Testing the textbook uncertainty estimate for a Coulomb-plus-quadratic potential in two dimensions

(a) A particle in two dimensions has H = −∇² + V with V = r² − 1/r (ħ²/2m = 1). E₀ is its lowest energy. The kinetic energy here is at least 1/⟨r²⟩. Let C be the minimum over s > 0 of F = 1/s² + V(s). Prove or refute the claim E₀ ≥ C.
(b) As in (a), with V = r² − 4/r.
(c) As in (a), with V = r² − 6/r.

Bounds, including those on C, are rounded outwards (lower ones down, upper ones up). Gaps and percentages come from the rounded numbers as printed.

(a) The ground state has no node, so work among radial states. Here ∇²ψ = ψ″ + ψ′/r, with weight r.

Jensen's inequality would settle it if V were convex in r², but −1/r is concave in it. Here F = s² − 1/s + 1/s², and
  s²(F − 37/40) = s⁴ − 37s²/40 − s + 1 = (s² − 3/4)² + (4/7)(s − 7/8)² + s²/280 ≥ 0
while F(5/6) = 25/36 − 6/5 + 36/25 = 841/900 < 0.935. So C is at most that, and at least 37/40 = 0.925.

The state ψ = e^(−ar) has ⟨rⁿ⁺¹⟩/⟨rⁿ⟩ = (n + 2)/(2a), and kinetic energy a². So ⟨H⟩ = a² + 3/(2a²) − 2a, which has a minimum near a = 1.47, and a = 3/2 gives E₀ ≤ 9/4 + 2/3 − 3 = −1/12 < −0.083. That is less than C, so the claim is false.

A valid lower bound. For real W(r), integrating ‖ψ′ + Wψ‖² by parts gives H = A†A + U, with A = d/dr + W and U = V + div W − W², where div W = W′ + W/r (it is enough to treat ψ that vanish near r = 0). As A†A ≥ 0, E₀ ≥ inf U, and a number lies under U if the difference can be written with no negative term. With W = br + a, U = (1 − b²)r² − 2abr + 2b − a² + (a − 1)/r, and inf U is largest near a = 1.00 and b = 0.525. For W = r/2 + 1,
  div W = 1 + 1/r and W² = r²/4 + r + 1
  U = 3r²/4 − r
  U + 1/3 = 3r²/4 − r + 1/3 = (3/4)(r − 2/3)² ≥ 0
so E₀ ≥ −1/3 > −0.334.

So −0.334 ≤ E₀ ≤ −0.083, a gap of 13% of the kinetic energy (1.95). Numerically (uncertified) E₀ ≈ −0.2086. On the same scale the lower bound misses it by 6.4%, and the upper by 6.4%. C ≈ 0.9286 lies above the numerical E₀ by 58% of that scale.

(b) Jensen's inequality would settle it if V were convex in r², but −4/r is concave in it. Here F = s² − 4/s + 1/s², and
  s²(F + 113/30) = s⁴ + 113s²/30 − 4s + 1 = (s² − 1/5)² + (25/6)(s − 12/25)² ≥ 0
while F(1/2) = 1/4 − 8 + 4 = −15/4 = −3.75. So C is at most that, and at least −113/30 > −3.7667.

The state ψ = e^(−ar) has ⟨rⁿ⁺¹⟩/⟨rⁿ⟩ = (n + 2)/(2a), and kinetic energy a². So ⟨H⟩ = a² + 3/(2a²) − 8a, which has a minimum near a = 4.02, and a = 4 gives E₀ ≤ 16 + 3/32 − 32 = −509/32 < −15.9062. That is less than C, so the claim is false.

A valid lower bound. With W = br + a, U = (1 − b²)r² − 2abr + 2b − a² + (a − 4)/r, and inf U is largest near a = 4.00 and b = 0.0620. For W = r/20 + 4,
  div W = 1/10 + 4/r and W² = r²/400 + 2r/5 + 16
  U = 399r²/400 − 2r/5 − 159/10
  U + 7971/500 = 399r²/400 − 2r/5 + 21/500 = (20/21)(r − 21/100)² + 379r²/8400 ≥ 0
so E₀ ≥ −7971/500 = −15.942.

So −15.9420 ≤ E₀ ≤ −15.9062, a gap of 0.22% of the kinetic energy (16.2). Numerically (uncertified) E₀ ≈ −15.90740. On the same scale the lower bound misses it by 0.21%, and the upper by 0.0074%. C ≈ −3.76330 lies above the numerical E₀ by 75% of that scale.

(c) Jensen's inequality would settle it if V were convex in r², but −6/r is concave in it. Here F = s² − 6/s + 1/s², and
  s²(F + 9) = s⁴ + 9s² − 6s + 1 = 9(s − 1/3)² + s⁴ ≥ 0
while F(1/3) = 1/9 − 18 + 9 = −80/9 < −8.888888. So C is at most that, and at least −9.

The state ψ = e^(−ar) has ⟨rⁿ⁺¹⟩/⟨rⁿ⟩ = (n + 2)/(2a), and kinetic energy a². So ⟨H⟩ = a² + 3/(2a²) − 12a, which has a minimum near a = 6.01, and a = 6 gives E₀ ≤ 36 + 1/24 − 72 = −863/24 < −35.958333. That is less than C, so the claim is false.

A valid lower bound. Let E₁ be the next level in this sector. The Coulomb potential V₀ = −7/r has levels eₙ = −49/(2n + 1)². Since
  r(V − V₀ − 4/3) = r³ − 4r/3 + 1 = (r − 2/3)²(r + 4/3) + 11/27 ≥ 0
min–max gives E₁ ≥ −49/9 + 4/3 = −37/9. If E₁ ≥ ρ, then (H − E₀)(H − ρ) ≥ 0, so a state of mean energy η < ρ and variance σ² gives Temple's bounds η − σ²/(ρ − η) ≤ E₀ ≤ η.

For ψ = φ = e^(−6r), (H + 36)ψ = r²φ. Averaging over the normalized φ², ⟨rⁿ⁺¹⟩/⟨rⁿ⟩ = (n + 2)/12, so ⟨r²⟩ = 1/24 and ⟨r⁴⟩ = 5/864. Then
  (ψ, (H + 36)ψ) = ⟨r²⟩ = 1/24
  ‖(H + 36)ψ‖² = ⟨r⁴⟩ = 5/864
so η = −36 + 1/24 = −863/24 and σ² = 5/864 − (1/24)² = 7/1728. Thus E₀ ≥ −863/24 − (7/1728)/(−37/9 + 863/24) > −35.958461.

So −35.958461 ≤ E₀ ≤ −35.958333, a gap of 0.00035% of the kinetic energy (36.1). Numerically (uncertified) E₀ ≈ −35.9584387. On the same scale the lower bound misses it by under 0.0001%, and the upper bounds −35.958333 and −35.958333 by 0.00029% and 0.00029%. C ≈ −8.8902124 lies above the numerical E₀ by 75% of that scale.